Freezing one spin at a time: a lower bound for a C₁₄H₁₄ dication with one hexagon in the Hubbard model

The neutral parent is C₁₄H₁₄, with the SMILES C=CC(C=C)=CC(=C)c1ccccc1. Its 14 carbons, numbered in that order, have one π orbital each, and the 14 bonds are 1–2–3–4–5, 6–7–8, 9–10–11–12–13–14, 3–6, 7–9 and 9–14. The Hamiltonian is H = −t Σ hᵢⱼ + U Σ nᵢ↑nᵢ↓, where hᵢⱼ = Σσ (c†ᵢσ cⱼσ + h.c.) hops along a bond. Here t = 1 and U = 4, so energies are in units of t.

We bound E₀, the lowest energy of this finite lattice model with 12 π electrons, from below using only 14×14 matrices.

Bounds are rounded outwards (lower ones down, upper ones up), unless marked “about”. Gaps and percentages come from the printed numbers.

The Hückel levels are ±2.249, ±1.956, ±1.514, ±1 (twice), ±0.831 and ±0.361, so 12 free electrons close a shell below a gap of 0.470. Minimizing the one-body part and the interaction separately gives about −17.10. From above, the best determinant found, with Sᶻ = 1, gives −8.121 and a matrix-product state of bond dimension 200 gives E₀ ≤ −10.039, a correlation energy of 1.918.

Every multiplet has a state with six electrons of each spin. Write H = H↑ + H↓, where H↑ has the up spins' one-body terms and half of the interaction. The down electrons don't move in H↑ (a Falicov–Kimball model), so its minimum is found by freezing them on six atoms, raising those by 2, and filling the lowest six levels. H↓ has the same minimum. There are 3,003 patterns, in 1,127 symmetry classes, and all were bounded in interval arithmetic in 0.1 s. These are the lowest eight and the highest two. A bond is cut if just one of its ends holds a frozen electron.

frozen on | equivalent patterns | bonds cut | moving electrons there | energy ≥
{1, 3, 5, 6, 8, 11} | 2 | 8 | 0.81 | −5.7882
{1, 3, 5, 6, 8, 9} | 1 | 9 | 0.84 | −5.7671
{1, 5, 6, 8, 11, 13} | 1 | 9 | 0.78 | −5.7645
{1, 3, 5, 6, 8, 10} | 2 | 8 | 0.83 | −5.7532
{1, 3, 5, 6, 8, 12} | 1 | 8 | 0.84 | −5.7487
{1, 5, 6, 8, 9, 11} | 2 | 10 | 0.81 | −5.7397
{1, 5, 8, 10, 12, 14} | 1 | 9 | 0.77 | −5.7077
{1, 5, 6, 8, 10, 12} | 2 | 9 | 0.82 | −5.7047
{3, 6, 9, 10, 11, 14} | 2 | 6 | 1.12 | −4.5468
{3, 6, 9, 10, 11, 12} | 2 | 6 | 1.00 | −4.5085

With {1, 3, 5, 6, 8, 11} frozen, the filled levels are −2.042, −1.308, −1.054, −0.575, −0.414 and −0.395, and the next is 1.052. Before rounding, the filled levels add up to the table's first energy, so E₀ ≥ 2×(−5.7882) = −11.5764. That closes 78% of the distance from −17.10 to the upper bound and leaves 80% of the correlation energy.

Nothing yet makes the frozen and the moving electrons share one density, as the two spins do at Sᶻ = 0 in any multiplet. Adding Σ wᵢ(nᵢ↑ − nᵢ↓) to H↑ and subtracting it from H↓ leaves H unchanged, and keeps the halves mirror images. A moving electron now pays wᵢ and a frozen one −wᵢ. The table gives mean densities per spin and atom for the pattern above, each rounded on its own, and tuned values of w, with w₁ = 0.

equivalent atoms | frozen | moving | trial state | w
1, 5 | 1 | 0.11 | 0.44 | 0
2, 4 | 0 | 0.79 | 0.44 | 0.09
3 | 1 | 0.19 | 0.38 | 0.1
6 | 1 | 0.12 | 0.40 | 0.01
7 | 0 | 0.72 | 0.42 | 0.12
8 | 1 | 0.09 | 0.44 | −0.05
9 | 0 | 0.48 | 0.40 | 0.13
10, 14 | 0 | 0.64 | 0.44 | 0.08
11, 13 | 1/2 | 0.34 | 0.45 | 0.1
12 | 0 | 0.64 | 0.42 | 0.09

lowest patterns now | bonds cut | filled levels' sum ≥ | Σw over the pattern | energy ≥
{1, 7, 10, 11, 13, 14} | 8 | −4.9643 | 0.48 | −5.4443
{1, 2, 4, 6, 8, 9} | 9 | −5.1731 | 0.27 | −5.4431
{3, 7, 10, 11, 13, 14} | 10 | −4.8625 | 0.58 | −5.4425
{2, 7, 10, 11, 13, 14} | 9 | −4.8718 | 0.57 | −5.4418
{1, 4, 10, 11, 13, 14} | 7 | −4.9916 | 0.45 | −5.4416
{1, 2, 4, 6, 7, 11} | 8 | −5.0294 | 0.41 | −5.4394

So E₀ ≥ 2×(−5.4443) = −10.8886, and the gap shrinks by 45%, to 44% of the correlation energy. For other U and electron numbers N the same steps give:

U | N | a lowest pattern at w = 0 | bonds cut | E₀ ≥ | with tuned w | E₀ ≤ (determinant)
−4 | 12 | {2, 4, 7, 10, 12, 14} | 13 | −32.957 | −32.684 | −30.168
0.5 | 12 | {1, 3, 5, 6, 8, 12} | 8 | −16.099 | −15.857 | −15.766
2 | 12 | {1, 3, 5, 6, 8, 11} | 8 | −13.683 | −13.060 | −11.819
8 | 12 | {1, 5, 6, 8, 11, 13} | 9 | −9.493 | −8.822 | −5.510
16 | 12 | {1, 5, 8, 11, 12, 13} | 5 | −8.235 | −7.578 | −4.439
4 | 10 | {1, 2, 4, 5, 8} | 3 | −12.975 | −12.030 | −9.192
4 | 14 | {2, 4, 6, 8, 9, 11, 13} | 14 | −9.330 | −9.330 | −6.507